A quadrilateral in the magnetic field B = 3

The vertices are (0, 0), (1, 0), (5, 3) and (4, 4). Bound the lowest eigenvalue λ₁ of the continuum (−i∇ − A)², with curl A = B and hard walls.

Bounds, including that on |A|, are rounded outwards (lower ones down, upper ones up). Percentages come from the printed bounds.

The flux is 3×5.5/2π = 2.63 quanta. Take A = B(0.3x − 0.6y + 0.4, 0.4x − 0.3y − 0.4).

corner | A/B | squared
(0, 0) | (0.4, −0.4) | 0.32
(1, 0) | (0.7, 0) | 0.49
(5, 3) | (0.1, 0.7) | 0.5
(4, 4) | (−0.8, 0) | 0.64

So |A| ≤ 0.8B, and by the triangle inequality no √λₙ moves faster than 0.8 per unit of B. If the bound so carried for level n exceeds Ritz value n − 1, Lehmann–Goerisch restores tight lower bounds below n. Each step thus spends at least one level. At B = 0, where Lehmann–Goerisch starts the chain from Liu's bound on a higher level, 7.7970 ≤ λ₁ ≤ 7.7971. Each row carries one bound to the next field, checks it against the Ritz value below it, and encloses λ₁ there.

at the old B | new B | carried bound | Ritz | λ₁
λ₁₄ ≥ 46.51 | 0.22 | (√46.51 − 0.176)² ≥ 44.14 | λ₁₃ ≤ 43.88 | 7.799 to 7.800
λ₁₃ ≥ 43.44 | 0.54 | (√43.44 − 0.256)² ≥ 40.13 | λ₁₂ ≤ 39.88 | 7.808 to 7.809
λ₁₂ ≥ 39.48 | 0.64 | (√39.48 − 0.08)² ≥ 38.48 | λ₁₁ ≤ 38.25 | 7.813 to 7.814
λ₁₁ ≥ 38.05 | 1.06 | (√38.05 − 0.336)² ≥ 34.01 | λ₁₀ ≤ 33.82 | 7.842 to 7.843
λ₁₀ ≥ 33.55 | 1.14 | (√33.55 − 0.064)² ≥ 32.81 | λ₉ ≤ 32.63 | 7.849 to 7.850
λ₉ ≥ 32.52 | 1.58 | (√32.52 − 0.352)² ≥ 28.62 | λ₈ ≤ 28.39 | 7.898 to 7.899
λ₈ ≥ 28.27 | 1.72 | (√28.27 − 0.112)² ≥ 27.09 | λ₇ ≤ 26.85 | 7.917 to 7.918
λ₇ ≥ 26.81 | 2.1 | (√26.81 − 0.304)² ≥ 23.75 | λ₆ ≤ 23.66 | 7.975 to 7.976
λ₆ ≥ 23.53 | 2.58 | (√23.53 − 0.384)² ≥ 19.95 | λ₅ ≤ 19.79 | 8.066 to 8.067
λ₅ ≥ 19.75 | 3 | (√19.75 − 0.336)² ≥ 16.87 | λ₄ ≤ 16.51 | 8.16038 to 8.16039

After 10 steps with 676 quintic functions (1.8 s), 8.16038 ≤ λ₁ ≤ 8.16039, a width of 0.0028% of the magnetic shift, which is about 8.16039 − 7.7970 = 0.36339. Also 10.84 ≤ λ₂ ≤ 10.85 and 13.58 ≤ λ₃ ≤ 13.59. The Landau bound λ₁ ≥ B reaches 37% of λ₁, and the diamagnetic bound, which is the field-free 7.7970, reaches 96%. Uncertified, the field-free state has the position covariance C ≈ [0.2019, 0.1318; 0.1318, 0.1628], so its shift B² det C/tr C ≈ 0.382 in the best linear gauge is 1.05 times the true one.